Two bosons and an impurity in a one-dimensional trap

Two identical bosons A of mass 3 and an atom B of mass 2 move on a continuous line, each in a harmonic trap with ħ = ω = 1. Pairs repel by gδ(x − x′), with g(AA) = 1 and g(AB) = 2. E is the lowest level of even parity of the internal motion, without the centre of mass's ½.

Bounds are rounded outwards (lower ones down, upper ones up). Gaps come from the printed numbers.

In mass-scaled coordinates this is a plane oscillator, where a pair of reduced mass μ makes a δ line of strength γ = g√μ: 1√(3/2) = 1.2247 for AA and 2√(6/5) = 2.1909 for AB. Each ordering fills a wedge of angle φ, with cos²φ = (3/2) × (6/5)/3² = 1/5 (63.435°) for AAB and cos²φ = (6/5) × (6/5)/2² = 9/25 (53.130°) for ABA. Free levels are 1, 3, 3, 5, 5, 5, 7, 7, …, and hard cores on all three pairs give 1 + 180°/63.435° in AAB, so 1 ≤ E ≤ 3.838.

In the free state with (0, 0) quanta along and across AA, √π V = 1.2247 + 2 × 2.1909 ≈ 5.607, so first order estimates 1 + 5.607/√π = 4.163, beyond even the hard-core value.

Weinstein weakens each line by letting it act on only n Hermite modes. With G their free resolvent, each negative eigenvalue of 1/γ + G(ε) is a level lifted above ε. Take ε = 2.2 and the mode exp(−x²/2), which leaves 1.7 for the motion across. On one line G = Γ(−0.6)/2Γ(−0.1) = 0.1730. Between lines √π G = Σⱼ C(2j, j) 4⁻ʲ cos²ʲφ/(2j + 1 − ε):
AA and AB: −1/1.2 + (1/10)/0.8 + (3/200)/2.8 + (1/400)/4.8 + (7/16000)/6.8 + …, so the whole series gives G = −0.3963
AB and the other AB: −1/1.2 + (9/50)/0.8 + (243/5000)/2.8 + 0.0146/4.8 + 0.00459/6.8 + …, so G = −0.3312.
On AA and the normalized sum of the AB modes (whose coupling to AA gains √2), 1/γ + G = [[0.8165 + 0.1730, −0.5605], [−0.5605, 0.4564 + 0.1730 − 0.3312]], with eigenvalues −0.015 and 1.30. Of one free level under 2.2, none can stay, so E ≥ 2.2. At 2.25, [[1.034, −0.527], [−0.527, 0.370]] lifts zero of one, too few.

Rayleigh–Ritz with polynomials in each wedge's polar coordinates gives upper bounds. Gaps are relative to the shift from 1, about 1.56.
n | trial functions | lower | upper | gap | time
1 | 6 | 2.20 | 2.62 | 27% | 40 ms
2 | 15 | 2.523 | 2.559 | 2.3% | 90 ms
4 | 45 | 2.5518 | 2.5577 | 0.38% | 0.10 s
8 | 91 | 2.5562 | 2.5577 | 0.096% | 0.10 s
16 | 191 | 2.55722 | 2.55765 | 0.028% | 0.20 s
32 | 305 | 2.55751 | 2.55765 | 0.0090% | 0.42 s
So 2.55751 ≤ E ≤ 2.55765. Eight modes give 2.049 without AA (whose trial ⟨V⟩ is 0.313) and 1.447 without AB (whose trial ⟨V⟩ is 0.426).

The same methods enclose the other low levels of this symmetry.
level | free | bounds (lower at n = 8) | all cores hard
second | 3 | [3.731228, 3.731271] | 1 + 180°/53.130° ≈ 4.388 in ABA
third | 3 | [4.3990, 4.4033] | 3 + 180°/63.435° ≈ 5.838 in AAB
fourth | 5 | [5.443799, 5.443826] | 3 + 180°/53.130° ≈ 6.388 in ABA
fifth | 5 | [5.703702, 5.703802] | 1 + 360°/63.435° ≈ 6.675 in AAB
sixth | 5 | [6.2817, 6.2900] | 5 + 180°/63.435° ≈ 7.838 in AAB

Scaling all couplings:
g(AA), g(AB) | lower at n = 16 | upper
0.1, 0.2 | 1.288757 | 1.288769
0.5, 1 | 2.05300 | 2.05328
2, 4 | 3.03653 | 3.03684
10, 20 | 3.652899 | 3.652928